The anatomy of a DQG certificate for diborane (B₂H₆) with B1–H3 and B1–H4 and B2–H5 and B2–H6 at 2 Å, (8e, 8o)

The model geometry is D2h, with these bond lengths in Å: B1–H1, B1–H2, B2–H1, B2–H2 1.32; B1–H3, B1–H4, B2–H5, B2–H6 1.20. Angles: B2–H1–B1 83°, H3–B1–H1 109°. Dihedrals: B2–H1–B1–H2 0°, H3–B1–H1–B2 about 113°. From there B1–H3, B1–H4, B2–H5 and B2–H6 are set to 2 Å, the pieces moving rigidly. H is the Coulomb Hamiltonian of 8 electrons in the 8 natural orbitals of a ¹Ag CASSCF/cc-pVDZ solution, with 4 inner orbitals (2 ag, 1 b₁u, 1 b₂u) kept full. This finite model is defined by its integrals in double precision, and its lower bounds say nothing about the continuum.

Orbitals (D2h labels; main atomic weights):
1 (b₁u): σ(B–H); B 2s 41%, H3/H4/H5/H6 1s 38%
2 (b₃u): σ(B–H); B 2p 54%, H3/H4/H5/H6 1s 46%
3 (ag): σ(B–H); H3/H4/H5/H6 1s 52%, B 2p 25%
4 (b₂g): σ(B–H); H3/H4/H5/H6 1s 69%, B 2p 30%
5 (b₁u): σ*(B–H); H3/H4/H5/H6 1s 62%, B 2s 29%
6 (ag): σ*(B–H); H3/H4/H5/H6 1s 48%, B 2s 26%
7 (b₃u): σ*(B–H); H3/H4/H5/H6 1s 54%, B 2p 46%
8 (b₂g): σ*(B–H); B 2p 68%, H3/H4/H5/H6 1s 31%

The determinant Φ with occupations |22220000⟩ lies at −52.3650 hartree. E is H's lowest singlet eigenvalue, in millihartree (mEh) from there, and −E will be called the correlation energy. Which spin and symmetry blocks of the D, Q and G conditions carry the lower bound, and which squares hold its slack?

Energy bounds are rounded outwards (lower ones down, upper ones up). The gaps and percentages that follow come from the printed numbers, except the channels' shares in Φ and Ψ, which are rounded to add up to 100%.

⟨H⟩ is linear in the one- and two-electron density matrices (the moments), so its minimum under conditions that every state obeys is a lower bound, here certified in interval arithmetic. The minimizing moments are called the optimum. With annihilators a, occupations n = a†a and their total N, ⟨B†B⟩ ≥ 0 for any linear combination B of monomials aa (D), a†a† (Q) or a†a (G). For aaa (T1) or a†aa (T2), the three-electron terms cancel in ⟨B†B + BB†⟩ ≥ 0. T2′ is ⟨B†B + CC†⟩ ≥ 0, where C is of type a†aa and B adds single annihilators to it. The moments are spin-invariant, and obey the sum rules ⟨X(N − 8)⟩ = ⟨XS_z⟩ = 0 for X = 1 or a†a. So the 8 electrons form 10 singlet and 18 triplet pairs, as do the 8 holes. The singlet operators are P(p,q) = (a_p↑a_q↓ + a_q↑a_p↓)/√2, P(p,p) = a_p↑a_p↓ and C(p,q) = (a†_p↑a_q↑ + a†_p↓a_q↓)/√2, and the triplets are represented by R(p,q) = a_p↑a_q↑ and M(p,q) = a†_p↑a_q↓. Each condition thus splits into a singlet and a triplet channel, which are matrices with a row for each operator.

Full CI (468 ¹Ag functions) gives a state Ψ with the leading weights |22220000⟩ 0.755, |22111010⟩ 0.026, |21211100⟩ 0.021, |12121100⟩ 0.019, |21120110⟩ 0.014, |22202000⟩ 0.013 and occupations 1.894, 1.872, 1.869, 1.825, 0.181, 0.142, 0.138, 0.078. Ψ proves E ≤ −167.979 and is numerically exact, so a lower bound's gap to that is its own slack. DQG gives E ≥ −178.02 in 0.09 s, a gap of 10.041 mEh, or 6.0% of the correlation energy.

The multipliers found write H − L = Σ w B†B, with L the bound and w ≥ 0 in mEh, up to the sum rules and the spin average. So in Φ the squares add up to −L = 178.02 mEh. These are the largest, with the leading terms of each normalized B (all such details are uncertified).
block | terms of B that annihilate Φ | its other terms | w | ⟨B†B⟩ in Φ | product
G singlet Ag | 0.47 C(4,8) − 0.47 C(2,7) − 0.47 C(1,5) + … | 0.16 C(6,3) − 0.16 C(7,2) − 0.16 C(5,1) + 0.14 C(8,4) + 0.09 C(4,4) + … | 494 | 0.096 | 47.4
G singlet B₁u | 0.52 C(1,6) + 0.52 C(2,8) − 0.45 C(3,5) + … | 0.15 C(6,1) − 0.14 C(5,3) + 0.12 C(8,2) − 0.12 C(7,4) | 383 | 0.071 | 27.2
G triplet B₁u | 0.53 M(2,8) + 0.48 M(1,6) − 0.43 M(4,7) + … | 0.16 M(7,4) + 0.15 M(5,3) − 0.13 M(6,1) − 0.10 M(8,2) | 203 | 0.077 | 15.6
G singlet B₃u | 0.40 C(5,8) + 0.38 C(4,5) − 0.35 C(1,4) + … | 0.10 C(5,4) − 0.07 C(6,2) + 0.07 C(7,3) − 0.02 C(8,1) | 731 | 0.020 | 14.6
That is 59% of the sum.

In Ψ they add up to the gap, and the bound would be exact if every B annihilated Ψ. These are the largest there.
block | terms of B that annihilate Φ | its other terms | w | ⟨B†B⟩ in Ψ | product
G singlet B₃u | 0.48 C(2,6) − 0.43 C(6,7) + 0.39 C(7,6) + … | −0.04 C(7,3) − 0.03 C(6,2) + 0.03 C(5,4) − 0.01 C(8,1) | 34.0 | 0.034 | 1.16
G singlet Ag | 0.47 C(4,8) − 0.47 C(2,7) − 0.47 C(1,5) + … | 0.16 C(6,3) − 0.16 C(7,2) − 0.16 C(5,1) + 0.14 C(8,4) + 0.09 C(4,4) + … | 494 | 0.0015 | 0.741
G singlet B₁u | 0.52 C(1,6) + 0.52 C(2,8) − 0.45 C(3,5) + … | 0.15 C(6,1) − 0.14 C(5,3) + 0.12 C(8,2) − 0.12 C(7,4) | 383 | 0.0018 | 0.689
G triplet B₃u | 0.52 M(2,6) − 0.49 M(3,7) + 0.46 M(1,8) + … | 0.21 M(5,4) − 0.12 M(8,1) − 0.10 M(6,2) + 0.10 M(7,3) | 180 | 0.0037 | 0.666
That is 32% of the sum.

Each channel's share of those two sums, over all its squares before rounding, and the bound without it:
channel | rows | in Φ | in Ψ | E ≥ without it | factor on the gap
D singlet | 36 | 5% | 8% | −181.98 | ×1.39
D triplet | 28 | < 1% | 2% | −178.10 | ×1.01
Q singlet | 36 | 5% | 9% | −179.86 | ×1.18
Q triplet | 28 | < 1% | 3% | −178.25 | ×1.02
G singlet | 64 | 62% | 56% | −961 | ×79.0
G triplet | 64 | 28% | 22% | −184.64 | ×1.66

Without the G singlet, the optimum violates G, for example on orbitals 1, 3 [σ(B–H)] and 5, 6, 7, 8 [σ*(B–H)]. Take B₁ = a†₃↑a₁↑, B₂ = a†₇↓a₈↓ and B₃ = a†₅↑a₆↑.
rounded mean of | Ψ | optimum
B₁†B₁ = n₁↑(1−n₃↑) = n₁↑ − n₁↑n₃↑ | 0.062 | 0.210
B₂†B₂ = (1−n₇↓)n₈↓ = n₈↓ − n₇↓n₈↓ | 0.036 | 0.200
B₃†B₃ = (1−n₅↑)n₆↑ = n₆↑ − n₅↑n₆↑ | 0.065 | 0.156
B₁†B₂ = a†₁↑a₃↑a†₇↓a₈↓ = a†₁↑a†₇↓a₈↓a₃↑ | 0.012 | 0.290
B₁†B₃ = a†₁↑a₃↑a†₅↑a₆↑ = a†₁↑a†₅↑a₆↑a₃↑ | 0.018 | 0.255
B₂†B₃ = a†₈↓a₇↓a†₅↑a₆↑ = a†₅↑a†₈↓a₇↓a₆↑ | 0.013 | −0.268
For B = B₁ − B₂ − B₃, the last column gives ⟨B†B⟩ = 0.210 + 0.200 + 0.156 − 2×0.290 − 2×0.255 − 2×0.268 = −1.060, against 0.129 in Ψ.

Without the G triplet, the optimum violates G, for example on orbitals 2, 4 [σ(B–H)] and 7, 8 [σ*(B–H)]. Take B₁ = a†₇↑a₂↓, B₂ = a†₂↑a₇↓ and B₃ = a†₄↑a₈↓.
rounded mean of | Ψ | optimum
B₁†B₁ = n₂↓(1−n₇↑) = n₂↓ − n₂↓n₇↑ | 0.886 | 0.911
B₂†B₂ = (1−n₂↑)n₇↓ = n₇↓ − n₂↑n₇↓ | 0.019 | 0.054
B₃†B₃ = (1−n₄↑)n₈↓ = n₈↓ − n₄↑n₈↓ | 0.012 | 0.005
B₁†B₂ = a†₂↓a₇↑a†₂↑a₇↓ = −a†₂↑a†₂↓a₇↓a₇↑ | 0.075 | 0.164
B₁†B₃ = a†₂↓a₇↑a†₄↑a₈↓ = a†₂↓a†₄↑a₈↓a₇↑ | −0.053 | −0.058
B₂†B₃ = a†₇↓a₂↑a†₄↑a₈↓ = −a†₄↑a†₇↓a₈↓a₂↑ | −0.012 | 0.004
For B = B₁ − 3B₂ + 6B₃, the last column gives ⟨B†B⟩ = 0.911 + 9×0.054 + 36×0.005 − 6×0.164 − 12×0.058 − 36×0.004 = −0.247, against 0.835 in Ψ.

Without the D singlet, the optimum violates D, for example on orbitals 2 [σ(B–H)] and 7, 8 [σ*(B–H)]. Take B₁ = a₂↓a₂↑, B₂ = a₇↓a₇↑ and B₃ = a₈↓a₈↑.
rounded mean of | Ψ | optimum
B₁†B₁ = n₂↑n₂↓ | 0.892 | 0.922
B₂†B₂ = n₇↑n₇↓ | 0.023 | 0.047
B₃†B₃ = n₈↑n₈↓ | 0.008 | 0.018
B₁†B₂ = a†₂↑a†₂↓a₇↓a₇↑ | −0.075 | −0.154
B₁†B₃ = a†₂↑a†₂↓a₈↓a₈↑ | −0.048 | −0.102
B₂†B₃ = a†₇↑a†₇↓a₈↓a₈↑ | 0.010 | −0.007
For B = B₁ + 3B₂ + 4B₃, the last column gives ⟨B†B⟩ = 0.922 + 9×0.047 + 16×0.018 − 6×0.154 − 8×0.102 − 24×0.007 = −0.275, against 0.633 in Ψ.

Without the Q singlet, the optimum violates Q, for example on orbitals 4 [σ(B–H)] and 5, 7 [σ*(B–H)]. Take B₁ = a†₇↑a†₇↓, B₂ = a†₅↑a†₅↓ and B₃ = a†₄↑a†₄↓.
rounded mean of | Ψ | optimum
B₁†B₁ = (1−n₇↑)(1−n₇↓) = 1 − n₇↑ − n₇↓ + n₇↑n₇↓ | 0.884 | 0.895
B₂†B₂ = (1−n₅↑)(1−n₅↓) = 1 − n₅↑ − n₅↓ + n₅↑n₅↓ | 0.855 | 0.852
B₃†B₃ = (1−n₄↑)(1−n₄↓) = 1 − n₄↑ − n₄↓ + n₄↑n₄↓ | 0.036 | 0.031
B₁†B₂ = a₇↓a₇↑a†₅↑a†₅↓ = a†₅↑a†₅↓a₇↓a₇↑ | 0.022 | 0.028
B₁†B₃ = a₇↓a₇↑a†₄↑a†₄↓ = a†₄↑a†₄↓a₇↓a₇↑ | −0.090 | −0.126
B₂†B₃ = a₅↓a₅↑a†₄↑a†₄↓ = a†₄↑a†₄↓a₅↓a₅↑ | −0.114 | −0.169
For B = B₁ + B₂ + 5B₃, the last column gives ⟨B†B⟩ = 0.895 + 0.852 + 25×0.031 + 2×0.028 − 10×0.126 − 10×0.169 = −0.372, against 0.643 in Ψ.

Dropping a single symmetry block of G gives these lower bounds, and factors on the gap.
symmetry | rows | singlet | triplet
Ag | 16 | −397 (×22.8) | −182.02 (×1.40)
B₂g | 16 | −192.4 (×2.43) | −182.24 (×1.42)
B₁u | 16 | −937 (×76.6) | −183.12 (×1.51)
B₃u | 16 | −226.1 (×5.79) | −181.70 (×1.37)

Adding three-index channels to DQG, one at a time:
added | rows | E ≥ | gap closed | seconds
T1 doublet | 168 | −171.59 | 64% | 0.2
T1 quartet | 56 | −176.99 | 10% | 0.1
T2′ doublet | 520 | −168.501 | 95% | 0.9
T2′ quartet | 224 | −172.27 | 57% | 0.2
all four | 968 | −168.501 | 95% | 1.3